Bounding an observable with 2-RDM conditions: 8 electrons in 7 orbitals of the molecule C=C(N)N with its N3–C2–N4–H9 dihedral at 150°

The molecule C₂H₆N₂ (SMILES C=C(N)N, with its heavy atoms numbered from the left), turned about its C2–N4 bond so that the dihedral N3–C2–N4–H9 is 150° (from 162°). Bond lengths in Å: C1–C2 1.33; C2–N4 1.40; N4–H9 1.01. We keep 8 electrons in 7 localized RHF/cc-pVDZ orbitals, and freeze the other 24. Filled in the mean field: 1 = σ(C2–N4), 2 = σ(N4–H9), 3 = sp(N4), 4 = π(C1–C2). Empty: 5 = π*(C1–C2), 6 = σ*(N4–H9), 7 = σ*(C2–N4).

H = Σ h_pq E_pq + ½ Σ (pq|rs)(E_pq E_rs − δ_qr E_ps), where E_pq = a_p†a_q + b_p†b_q, and a and b annihilate up and down electrons. Our bounds are for this finite model, defined by these rounded integrals, with h_pq = h_qp, (pq|rs) = (qp|rs) = (rs|pq) and all others zero. Repulsion integrals under 15 were replaced by their mean field. All energies are in millihartree.
h11 = −4338, h22 = −4013, h33 = −3704, h44 = −2459, h55 = −2415, h66 = −2890, h77 = −3149, h12 = −207, h13 = −120, h14 = 10, h16 = −56, h17 = 347, h23 = −94, h24 = −10, h25 = −26, h26 = −547, h27 = 68, h34 = 136, h35 = 214, h36 = −9, h37 = 13, h45 = 370, h56 = 38, h57 = 16, h67 = −9
(11|11) = 787, (11|22) = 481, (11|33) = 541, (11|44) = 338, (11|55) = 429, (11|66) = 453, (11|77) = 703, (22|22) = 771, (22|33) = 530, (22|44) = 234, (22|55) = 276, (22|66) = 679, (22|77) = 465, (33|33) = 672, (33|44) = 249, (33|55) = 311, (33|66) = 497, (33|77) = 516, (44|44) = 462, (44|55) = 442, (44|66) = 223, (44|77) = 359, (55|55) = 489, (55|66) = 262, (55|77) = 454, (66|66) = 665, (66|77) = 439, (77|77) = 691
(12|12) = 23, (13|13) = 45, (15|15) = 18, (16|16) = 20, (17|17) = 168, (23|23) = 40, (26|26) = 166, (27|27) = 22, (35|35) = 32, (36|36) = 27, (37|37) = 28, (45|45) = 118, (57|57) = 29, (67|67) = 19
(11|12) = 20, (11|17) = −41, (11|23) = −16, (11|26) = 119, (11|27) = −34, (11|34) = −29, (11|35) = −23, (11|36) = −21, (11|37) = −26, (11|45) = −104, (22|12) = 30, (22|16) = 28, (22|17) = −115, (22|23) = 15, (22|25) = 26, (22|26) = 53, (22|35) = −66, (22|36) = 25, (22|37) = 20, (22|45) = −38, (33|13) = 37, (33|17) = −122, (33|23) = 33, (33|26) = 133, (33|35) = −91, (33|45) = −53, (33|67) = 23, (44|17) = 63, (44|26) = 17, (44|35) = 38, (44|45) = 21, (55|17) = 78, (55|26) = 37, (55|27) = −18, (55|35) = 34, (55|37) = −16, (55|45) = −44, (66|12) = 17, (66|16) = 20, (66|17) = −110, (66|25) = 21, (66|35) = −61, (66|36) = 21, (66|45) = −34, (77|26) = 118, (77|27) = −26, (77|34) = −26, (77|35) = −19, (77|37) = −21, (77|45) = −110
(12|16) = 18, (12|27) = −17, (12|67) = −16, (13|37) = −23, (13|57) = 22, (14|57) = −15, (15|57) = 20, (16|67) = −17, (17|26) = −55, (17|35) = 51, (17|45) = −33, (23|36) = 25, (26|35) = −27, (27|67) = 17, (34|45) = 23, (47|57) = −16

We want two-sided bounds on A = m1m3, a charge correlation of σ(C2–N4) and sp(N4), in the lowest singlet. Which conditions matter for it? The variational 2-RDM (two-electron reduced density matrix) lower bound, or bootstrap, is a semidefinite program. Its unknowns are the one- and two-body moments (expectation values), and it minimizes ⟨H⟩ under conditions that the true state meets. The moments that it finds, the minimizer, need not be those of any state. They can be taken real, and averaged over spin rotations. We start with the sum rules ⟨N⟩ = 8, ⟨E_pq N⟩ = 8⟨E_pq⟩ and ⟨S²⟩ = 0, and with ⟨O†O⟩ ≥ 0 for every O that removes two electrons (the P condition), adds two (Q) or moves one (G). To bound A, we minimize ⟨A⟩ or ⟨−A⟩ instead, with the ceiling ⟨H⟩ ≤ −17118.45, which is just above the energy of multireference CISD (up to two electrons moved from 2222000 or 2220200). We build several such CI states with the help of the exact eigenvector, and pick one with a small error. At each step we try further conditions, going on to larger ones, up to a limit, if none gains much. We shortlist them by their results, and from that list keep the cheapest that narrows the range at least three quarters as much as the best. Tables also give the gain in the energy bound.

For orbital 1, say, α1 = a1†a1, β1 = b1†b1, α1′ = 1 − α1, n1 = E11, m1 = 2 − n1, S1 is its spin, and z1, s1 and d1 project on zero, single and double occupation. A configuration lists the number of electrons in each orbital. We compare with a trial state, here the lowest singlet eigenvector, at −17119.220. Its main configurations, with their weights rounded down, are 2222000 95.6%, 2220200 2.1%, 2022020 0.70%, 0222002 0.48%, 1212101 0.26%, 1122011 0.14%. Numbers are computed in floating point unless they are called proved. Proved bounds are rounded outwards. Unproved energies and gains can be off by 1 in their last digit, as we round them so that they add up. Working uses the printed numbers, an expectation value given without working uses the unrounded moments, and a 0 may be a small number rounded.

The trial state has ⟨A⟩ = 0.00293. Adding λA to H, made Hermitian, would change its energy by λ⟨A⟩ − ½χλ² to second order, with χ = 0.00364 per hartree. So actual states with a small extra energy g can shift ⟨A⟩ by about √(2χg). P, Q and G bound the energy by −17122.625, which is g = 4.175 below the ceiling, and that suggests a range of ±0.00551. Diagonalizing H + λA for all λ shows that actual singlet states within that g shift it by −0.00292 and +0.00824 at most.

Step 1. The range is 0.00004 to 0.02810, a width of 0.02806. We always look at the end that is further from the trial state's value. Here that is the upper end, the minimizer of ⟨−A⟩. We show a few of the moments, rounded, in units of 10⁻⁴. We mostly pick ones that differ a lot from the trial state's, or that A or a test below depends on.
moment | meaning | trial state | minimizer
m3 | holes in sp(N4) | 70 | 214
m1m3 | holes in σ(C2–N4) times holes in sp(N4) | 29 | 281
m2n6 | holes in σ(N4–H9) times electrons in σ*(N4–H9) | 322 | 359
m3n6 | holes in sp(N4) times electrons in σ*(N4–H9) | 20 | 211
E31² | a pair from σ(C2–N4) to sp(N4) | 27 | 50
E43m1 | an electron from sp(N4) to π(C1–C2), times holes in σ(C2–N4) | 15 | −68
E71E53 | electrons from σ(C2–N4) to σ*(C2–N4) and from sp(N4) to π*(C1–C2) | −1020 | −1385
Against the trial state, the minimizer changes the terms of H that move no electrons by +19.49. Among the others, it saves most on moving two electrons from σ(C2–N4) and sp(N4) to π*(C1–C2) and σ*(C2–N4) (−3.72), then a pair from σ(C2–N4) to σ*(C2–N4) (−2.97), then a pair from sp(N4) to σ*(N4–H9) (−1.56).
With K = n5 + n6 + n7 electrons excited, ⟨K(K − 1)⟩/⟨K⟩ would be 1 for double excitations alone. It is 1.03 in the trial state and 1.98 in the minimizer, whose excitations come in larger bunches.

In the first two steps we search separately for broken equations ⟨[H, E_pq]⟩ = 0, and may reserve a numbered test for one of them, even if other kinds of test promise more. To find the other numbered tests, we scan thousands of simple inequalities at the minimizer, and pick a few that it breaks, favouring short ones with a large estimated gain.

(1) An eigenstate's energy doesn't change to first order when sp(N4) is rotated into π(C1–C2), so ⟨[H, E43]⟩ = 0. We write out the commutator's largest terms, with the moments as plain numbers, and add the others last.
⟨[H, E43]⟩ = ⟨−33 E71E53 + 86 E53E54 + 78 m4 − 51 E71E54 + 131 E43n5 − 213 m4E43 − 78 m3 + …⟩ = −33(−0.1385) + 86(−0.0497) + 78(0.0514) − 51(0.0746) + 131(−0.0162) − 213(−0.0081) − 78(0.0214) + (−0.32) ≈ −1.89, which is impossible.

(2) An orbital that is empty or doubly occupied acts as a spin ½ (Anderson's pseudospin), which adding a pair flips. W = ¼[(n1 − 1)(n3 − 1) + (E13² + E31²)] is a product of the pseudospins of σ(C2–N4) and sp(N4). It is ¼ or −¾ if neither is singly occupied, and otherwise 0. So W ≤ ¼(1 − s3).
⟨¼(1 − s3) − W⟩ = ⟨¼ m1 + ½ z3 − ¼ m1m3 − ½ E31²⟩ = ¼(218) + ½(47) − ¼(281) − ½(50) = −17.25, which is impossible. The trial state gives 24.

(3) X = m2 + m3 − n6, or 4 less the electrons in σ(N4–H9), sp(N4) and σ*(N4–H9), takes integer values, so X² ≥ X.
⟨X⟩ = ⟨m2 + m3 − n6⟩ = 193 + 214 − 252 = 155
⟨X²⟩ = ⟨m2 + m3 + n6 + 2 z2 + 2 z3 + 2 d6 + 2 m2m3 − 2 m2n6 − 2 m3n6⟩ = 193 + 214 + 252 + 2(84) + 2(47) + 2(105) + 2(52) − 2(359) − 2(211) = 95
⟨½X(X − 1)⟩ = ½(95) − ½(155) = −30, which is impossible. The trial state gives 11.7.

Erdahl's T1 condition is ⟨O†O + OO†⟩ ≥ 0 for any sum O of products of three annihilators. The three-body terms cancel. T2 is like T1, but for products of a creator followed by two annihilators. Braces limit O to some orbitals. Three sets in braces give the orbitals for each of O's three factors. Doublet or quartet limits O to that spin. The Brillouin conditions are ⟨[H, E_pq]⟩ = 0, which holds in any eigenstate.
A condition's cost is its number of Lagrange multipliers: one for an equation or inequality, and r(r + 1)/2 for each spin block with r rows, which makes 3724 for P, Q and G.
To search for good orbitals for a type of condition, we estimate the gains of many choices for the end that we look at, solve with up to three of the most promising, and list the best for that end. Other candidates may just take the orbitals of a numbered test. In all we solve with 18 conditions, and list 10. From a long list like this one we also drop some at random, but never the best of all for that end.
condition | cost | energy gain | least ⟨A⟩ | greatest ⟨A⟩ | width
(3) alone | 1 | 0.007 | 0.00004 | 0.02709 | 0.02705
(1) alone | 1 | 0.000 | 0.00006 | 0.02789 | 0.02783
(2) alone | 1 | 0.000 | 0.00004 | 0.02733 | 0.02729
Brillouin conditions | 21 | 0.000 | 0.00006 | 0.02780 | 0.02774
(3) for every choice of orbitals | 35 | 0.007 | 0.00004 | 0.02704 | 0.02700
(2) for every choice of orbitals | 42 | 0.000 | 0.00004 | 0.02733 | 0.02729
quartet T2 on {1,3,5,7} | 300 | 0.223 | 0.00005 | 0.02316 | 0.02311
T2 on {1,3,7} | 423 | 0.096 | 0.00004 | 0.02262 | 0.02258
T2 on {1,3,5,7}†{1,3,7}{1,3,7} | 744 | 0.129 | 0.00004 | 0.02197 | 0.02193
T1 on {1,3,7}{1,2,3,6}{2,3,6,7} | 796 | 0.624 | 0.00008 | 0.02261 | 0.02253
The Brillouin conditions close 0% of the energy gap, and 1% of the range. We keep quartet T2 on {1,3,5,7}.

Step 2. We look at the upper end, the minimizer of ⟨−A⟩.
moment | meaning | trial state | minimizer
m3 | holes in sp(N4) | 70 | 218
m1m3 | holes in σ(C2–N4) times holes in sp(N4) | 29 | 232
m3n6 | holes in sp(N4) times electrons in σ*(N4–H9) | 20 | 219
n5n6 | electrons in π*(C1–C2) times electrons in σ*(N4–H9) | 18 | 255
E71E53 | electrons from σ(C2–N4) to σ*(C2–N4) and from sp(N4) to π*(C1–C2) | −1020 | −1398
⟨K(K − 1)⟩/⟨K⟩ is 1.92, against 1.03 in the trial state.

(4) This tests the spins and occupations of σ(C2–N4), sp(N4) and σ*(C2–N4) with the T2 operators u = E37a1, v = E31a7 and w = E13a7, writing (u,v) for ⟨u†v + vu†⟩.
(u,u) = ⟨m1 − ½ m1m3 − ½ m1n7 + ½ m3n7 − 2 S3·S7⟩ = 215 − ½(232) − ½(354) + ½(231) − 2(13) = 11.5
(v,v) = ⟨m1 − ½ m1m3 − ½ m1n7 + ½ m3n7 − 2 S1·S3⟩ = 215 − ½(232) − ½(354) + ½(231) − 2(2) = 33.5
(w,w) = ⟨m3 − ½ m1m3 + ½ m1n7 − ½ m3n7 − 2 S1·S3⟩ = 218 − ½(232) + ½(354) − ½(231) − 2(2) = 159.5
(u,v) = ⟨−½ m1 + ¼ m1m3 + ¼ m1n7 − ¼ m3n7 + S1·S3 − S1·S7 + S3·S7⟩ = −½(215) + ¼(232) + ¼(354) − ¼(231) + 2 − (−52) + 13 ≈ 48
(u,w) = ⟨−½ E31²⟩ = −½(38) = −19
(v,w) = ⟨E31²⟩ = 38
For O = 4u − 3v + w, (O,O) = 16(11.5) + 9(33.5) + 159.5 − 24(48) + 8(−19) − 6(38) = −887, which is impossible. The trial state gives 266.

(5) An odd number of electrons in σ(N4–H9), sp(N4) and σ*(N4–H9) leaves a net spin. With Y = m2 + m3 − n6 − 1 and T = S2 + S3 + S6, Y + 2Tz is odd, so its square is at least 1, and averaging over rotations gives 3Y² + 4T² ≥ 3.
⟨Y²⟩ = ⟨1 − m2 − m3 + 3 n6 + 2 z2 + 2 z3 + 2 d6 + 2 m2m3 − 2 m2n6 − 2 m3n6⟩ = 10000 − 198 − 218 + 3(261) + 2(85) + 2(45) + 2(105) + 2(70) − 2(370) − 2(219) = 9799
⟨T²⟩ = ⟨¾ s2 + ¾ s3 + ¾ s6 + 2 S2·S3 + 2 S2·S6 + 2 S3·S6⟩ = ¾(27) + ¾(129) + ¾(51) + 2(−4) + 2(−16) + 2(−9) ≈ 97
⟨3Y² + 4T² − 3⟩ = 3(9799) + 4(97) − 30000 = −215, which is impossible. The trial state gives 33.

We can ask that a few orbitals have a positive reduced density matrix, with only the electron numbers and spins that the other orbitals can complete. Its higher moments are new unknowns, shared with any other condition on those orbitals.
We solve with 15 conditions, and list 8.
condition | cost | energy gain | least ⟨A⟩ | greatest ⟨A⟩ | width
(5) alone | 1 | 0.003 | 0.00005 | 0.02259 | 0.02254
Brillouin conditions | 21 | 0.003 | 0.00007 | 0.02233 | 0.02226
T2 on {1,3}†{7}{1,3} | 46 | 0.000 | 0.00005 | 0.02228 | 0.02223
density matrix of {2,3,6} | 105 | 0.103 | 0.00005 | 0.02193 | 0.02188
T2 on {1,7}†{3,4,5}{3,4,5} | 192 | 0.192 | 0.00008 | 0.02182 | 0.02174
quartet T2 on {2,4,6,7}†{1,6,7}{2,6,7} | 300 | 0.463 | 0.00010 | 0.02063 | 0.02053
doublet T2 on {1,3,5}†{1,3}{5,7} | 300 | 0.003 | 0.00005 | 0.02186 | 0.02181
density matrix of {1,2,3,7} | 902 | 0.383 | 0.00010 | 0.01805 | 0.01795
We keep the density matrix of {1,2,3,7}.

Step 3. We look at the upper end, the minimizer of ⟨−A⟩.
moment | meaning | trial state | minimizer
m1m3 | holes in σ(C2–N4) times holes in sp(N4) | 29 | 180
m3n6 | holes in sp(N4) times electrons in σ*(N4–H9) | 20 | 195
n5n6 | electrons in π*(C1–C2) times electrons in σ*(N4–H9) | 18 | 250
n6n7 | electrons in σ*(N4–H9) times electrons in σ*(C2–N4) | 19 | 205
E71E53 | electrons from σ(C2–N4) to σ*(C2–N4) and from sp(N4) to π*(C1–C2) | −1020 | −1484
⟨K(K − 1)⟩/⟨K⟩ is 1.87, against 1.03 in the trial state.

(6) This tests the amplitude for moving a pair from σ*(N4–H9) to σ*(C2–N4) with the T2 operators u = b7†a2a6 and v = b6†a2a7.
(u,u) = ⟨α2α6β7′ + α2′α6′β7⟩ = ⟨½ n6 − ¼ m2n6 + ¼ m2n7 − ¼ n6n7 + ⅓ S2·S6 + ⅓ S2·S7 + ⅓ S6·S7⟩ = ½(244) − ¼(359) + ¼(81) − ¼(205) + ⅓(−18) + ⅓(−4) + ⅓(2) ≈ −5.4, which is already impossible
(v,v) = ⟨α2β6′α7 + α2′β6α7′⟩ = ⟨½ n7 + ¼ m2n6 − ¼ m2n7 − ¼ n6n7 + ⅓ S2·S6 + ⅓ S2·S7 + ⅓ S6·S7⟩ = ½(243) + ¼(359) − ¼(81) − ¼(205) + ⅓(−18) + ⅓(−4) + ⅓(2) ≈ 133
(u,v) = ⟨−a7†b7†b6a6⟩ = ⟨−½ E76²⟩ = −½(61) = −30.5
For O = 5u + v, (O,O) = 25(−5.4) + 133 + 10(−30.5) = −307, which is impossible. The trial state gives 131.

(7) An odd number of electrons in σ(N4–H9), sp(N4) and σ*(N4–H9) leaves a net spin. With Y = m2 + m3 − n6 − 1 and T = S2 − S3 + S6, Y + 2Tz is odd, so 3Y² + 4T² ≥ 3.
⟨Y²⟩ = ⟨1 − m2 − m3 + 3 n6 + 2 z2 + 2 z3 + 2 d6 + 2 m2m3 − 2 m2n6 − 2 m3n6⟩ = 10000 − 194 − 184 + 3(244) + 2(83) + 2(53) + 2(100) + 2(66) − 2(359) − 2(195) = 9850
⟨T²⟩ = ⟨¾ s2 + ¾ s3 + ¾ s6 − 2 S2·S3 + 2 S2·S6 − 2 S3·S6⟩ = ¾(28) + ¾(78) + ¾(44) − 2(4) + 2(−18) − 2(0) = 68.5
⟨3Y² + 4T² − 3⟩ = 3(9850) + 4(68.5) − 30000 = −176, which is impossible. The trial state gives 45.

T2′ extends T2 by letting each of its two squares add its own single annihilators, on any of the same orbitals, to O. The stability condition is ⟨[O†, [H, O]]⟩ ≥ 0 for every combination O of the E_pq, which keeps N and S and so can't lower the energy.
We solve with 17 conditions, and list 10.
condition | cost | energy gain | least ⟨A⟩ | greatest ⟨A⟩ | width
(7) alone | 1 | 0.034 | 0.00010 | 0.01788 | 0.01778
Brillouin conditions | 21 | 0.004 | 0.00012 | 0.01778 | 0.01766
T2 on {6,7}†{2}{6,7} | 46 | 0.030 | 0.00010 | 0.01781 | 0.01771
density matrix of {2,3,6} | 105 | 0.106 | 0.00010 | 0.01731 | 0.01721
(6) for every choice of orbitals | 210 | 0.038 | 0.00010 | 0.01783 | 0.01773
doublet T1 on {1,3,5}{1,4,7}{3,4,5} | 528 | 0.498 | 0.00017 | 0.01613 | 0.01596
T1 on {1,3,4,5,7} | 875 | 0.633 | 0.00020 | 0.01545 | 0.01525
density matrix of {1,2,3,6} | 902 | 0.639 | 0.00015 | 0.01475 | 0.01460
stability condition | 1225 | 0.000 | 0.00010 | 0.01805 | 0.01795
T2′ on {3,4,5}†{1,7}{3,4,5,7} | 1771 | 0.213 | 0.00015 | 0.01687 | 0.01672
We keep T1 on {1,3,4,5,7}.

Step 4. We look at the upper end, the minimizer of ⟨−A⟩.
moment | meaning | trial state | minimizer
m3 | holes in sp(N4) | 70 | 168
m1m3 | holes in σ(C2–N4) times holes in sp(N4) | 29 | 154
n5n6 | electrons in π*(C1–C2) times electrons in σ*(N4–H9) | 18 | 181
n6n7 | electrons in σ*(N4–H9) times electrons in σ*(C2–N4) | 19 | 159
E71E53 | electrons from σ(C2–N4) to σ*(C2–N4) and from sp(N4) to π*(C1–C2) | −1020 | −1435
⟨K(K − 1)⟩/⟨K⟩ is 1.67, against 1.03 in the trial state.

(8) This tests the amplitude for moving two electrons from σ(C2–N4) and σ*(N4–H9) to σ(N4–H9) and σ*(C2–N4) with the T2 operators u = E76a2, v = E12a2 and w = E67a2.
(u,u) = ⟨n6 − ½ m2n6 + ½ m2n7 − ½ n6n7 − 2 S6·S7⟩ = 226 − ½(368) + ½(94) − ½(159) − 2(3) = 3.5
(v,v) = ⟨½ m1 + z2 − ½ m1m2⟩ = ½(220) + 85 − ½(72) = 159
(w,w) = ⟨n7 + ½ m2n6 − ½ m2n7 − ½ n6n7 − 2 S6·S7⟩ = 233 + ½(368) − ½(94) − ½(159) − 2(3) = 284.5
(u,v) = ⟨½ E21E76⟩ = ½(115) = 57.5
(u,w) = ⟨E76²⟩ = 64
(v,w) = ⟨½ E12E76⟩ = ½(31) = 15.5
For O = 6u − 2v − w, (O,O) = 36(3.5) + 4(159) + 284.5 − 24(57.5) − 12(64) + 4(15.5) = −1039.5, which is impossible. The trial state gives 450.

(9) This tests the amplitude for moving an electron from σ(N4–H9) to σ*(C2–N4) with the T2′ operators u = a7†a2a6, v = b6†a2b7 and w = β4′a6.
(u,u) = ⟨α2α6α7′ + α2′α6′α7⟩ = ⟨½ n6 − ¼ m2n6 + ¼ m2n7 − ¼ n6n7 + ⅓ S2·S6 − ⅓ S2·S7 − ⅓ S6·S7⟩ = ½(226) − ¼(368) + ¼(94) − ¼(159) + ⅓(−16) − ⅓(−5) − ⅓(3) ≈ 0.1
(v,v) = ⟨α2β6′β7 + α2′β6β7′⟩ = ⟨½ n7 + ¼ m2n6 − ¼ m2n7 − ¼ n6n7 + ⅓ S2·S6 − ⅓ S2·S7 − ⅓ S6·S7⟩ = ½(233) + ¼(368) − ¼(94) − ¼(159) + ⅓(−16) − ⅓(−5) − ⅓(3) ≈ 141
(w,w) = ⟨β4′α6 + β4′α6′⟩ = ⟨½ m4⟩ = ½(497) = 248.5
(u,v) = ⟨a7†b7†b6a6⟩ = ⟨½ E76²⟩ = ½(64) = 32
(u,w) = ⟨a7†a2β4′⟩ = ⟨⅓ E72m4 − ⅙ E74E42⟩ = ⅓(169) − ⅙(78) ≈ 43
(v,w) = 0
For O = 7u − v − w, (O,O) = 49(0.1) + 141 + 248.5 − 14(32) − 14(43) + 2(0) ≈ −656, which is impossible. The trial state gives 381.

We solve with 12 conditions, and list 9.
condition | cost | energy gain | least ⟨A⟩ | greatest ⟨A⟩ | width
(8) alone | 1 | 0.056 | 0.00020 | 0.01520 | 0.01500
Brillouin conditions | 21 | 0.008 | 0.00023 | 0.01530 | 0.01507
density matrix of {2,6,7} | 105 | 0.223 | 0.00025 | 0.01456 | 0.01431
T2′ on {4,6,7}†{2,4}{6,7} | 606 | 0.171 | 0.00022 | 0.01489 | 0.01467
density matrix of {2,4,6,7} | 902 | 0.489 | 0.00031 | 0.01377 | 0.01346
stability condition | 1225 | 0.000 | 0.00020 | 0.01545 | 0.01525
density matrices of {1,2,3,6} and {2,5,6,7} | 1804 | 0.852 | 0.00039 | 0.01173 | 0.01134
quartet T2 on {2,3,6,7}†{1,3,5,6,7}{2,3,5,6,7} | 1830 | 0.485 | 0.00027 | 0.01312 | 0.01285
T2 on {2,5,6,7}†{1,2,7}{2,6,7} | 1896 | 0.304 | 0.00025 | 0.01411 | 0.01386
We keep the density matrices of {1,2,3,6} and {2,5,6,7}.

Step 5. We look at the upper end, the minimizer of ⟨−A⟩.
moment | meaning | trial state | minimizer
m3 | holes in sp(N4) | 70 | 146
n5 | electrons in π*(C1–C2) | 523 | 602
m1m3 | holes in σ(C2–N4) times holes in sp(N4) | 29 | 117
E71 | an electron from σ(C2–N4) to σ*(C2–N4) | −15 | −42
E71E53 | electrons from σ(C2–N4) to σ*(C2–N4) and from sp(N4) to π*(C1–C2) | −1020 | −1376
⟨K(K − 1)⟩/⟨K⟩ is 1.37, against 1.03 in the trial state.

A triangle inequality says that the probabilities of an occupation pattern on three spin orbitals and of its opposite have a nonnegative sum.
We solve with 15 conditions, and list 9.
condition | cost | energy gain | least ⟨A⟩ | greatest ⟨A⟩ | width
Brillouin conditions | 21 | 0.026 | 0.00043 | 0.01163 | 0.01120
all triangle inequalities | 728 | 0.000 | 0.00039 | 0.01173 | 0.01134
density matrix of {1,2,6,7} | 902 | 0.176 | 0.00044 | 0.01099 | 0.01055
stability condition | 1225 | 0.000 | 0.00039 | 0.01173 | 0.01134
T1 on {1,3,4,5,6,7} | 2695 | 0.112 | 0.00042 | 0.01088 | 0.01046
T1 on {1,2,7}{2,3,4,5}{1,2,3,5,6,7} | 3705 | 0.124 | 0.00042 | 0.01083 | 0.01041
quartet T2 on {1,2,3,5,6,7} | 4095 | 0.176 | 0.00044 | 0.01079 | 0.01035
all of T1 | 6958 | 0.419 | 0.00052 | 0.00991 | 0.00939
T2′ on {1,3,5,6,7}†{2,3,6,7}{1,2,3,6,7} | 10053 | 0.117 | 0.00042 | 0.01106 | 0.01064
We keep all of T1.

Step 6. We look at the upper end, the minimizer of ⟨−A⟩.
moment | meaning | trial state | minimizer
m3 | holes in sp(N4) | 70 | 129
m1m3 | holes in σ(C2–N4) times holes in sp(N4) | 29 | 99
S3·S5 | spin correlation of sp(N4) and π*(C1–C2) | −30 | −55
E71 | an electron from σ(C2–N4) to σ*(C2–N4) | −15 | −38
E71E53 | electrons from σ(C2–N4) to σ*(C2–N4) and from sp(N4) to π*(C1–C2) | −1020 | −1339
⟨K(K − 1)⟩/⟨K⟩ is 1.31, against 1.03 in the trial state.

We solve with 13 conditions, and list 9.
condition | cost | energy gain | least ⟨A⟩ | greatest ⟨A⟩ | width
Brillouin conditions | 21 | 0.003 | 0.00056 | 0.00984 | 0.00928
all triangle inequalities | 728 | 0.000 | 0.00052 | 0.00991 | 0.00939
quartet T2 on {1,3,4,5,7} | 1275 | 0.037 | 0.00055 | 0.00984 | 0.00929
T1 on {1,2,3,4,5,6} | 2695 | 0.000 | 0.00052 | 0.00991 | 0.00939
quartet T2 on {1,2,3,4,5,6,7}†{1,3,4,5,7}{2,3,4,5,7} | 5565 | 0.109 | 0.00059 | 0.00961 | 0.00902
T2′ on {1,3,4,5}†{1,3,4,5}{1,4,5,7} | 6073 | 0.056 | 0.00056 | 0.00971 | 0.00915
T2′ on {1,3,4,5,7} | 10455 | 0.108 | 0.00059 | 0.00919 | 0.00860
quartet T2 | 10878 | 0.171 | 0.00061 | 0.00938 | 0.00877
T2′ on {1,2,3,4,5,7}†{1,3,4,5,7}{1,3,4,5,7} | 15033 | 0.178 | 0.00062 | 0.00899 | 0.00837
We keep T2′ on {1,3,4,5,7}.

For comparison, we add whole conditions to P, Q and G in place of ours.
condition | cost | energy gap | width | width with the Brillouin conditions too
all of T1 | 6958 | 1.108 | 0.01201 | 0.01194
all of T2′ | 74781 | 0.091 | 0.00561 | 0.00553

For the conditions that we kept, the Lagrange multipliers write A and −A as constants plus terms with nonnegative expectation values (sum-of-squares certificates, too long to print). Rounding them and the trial state, checking in exact arithmetic and rounding the result outwards proves 0.00058 ≤ ⟨A⟩ ≤ 0.00919.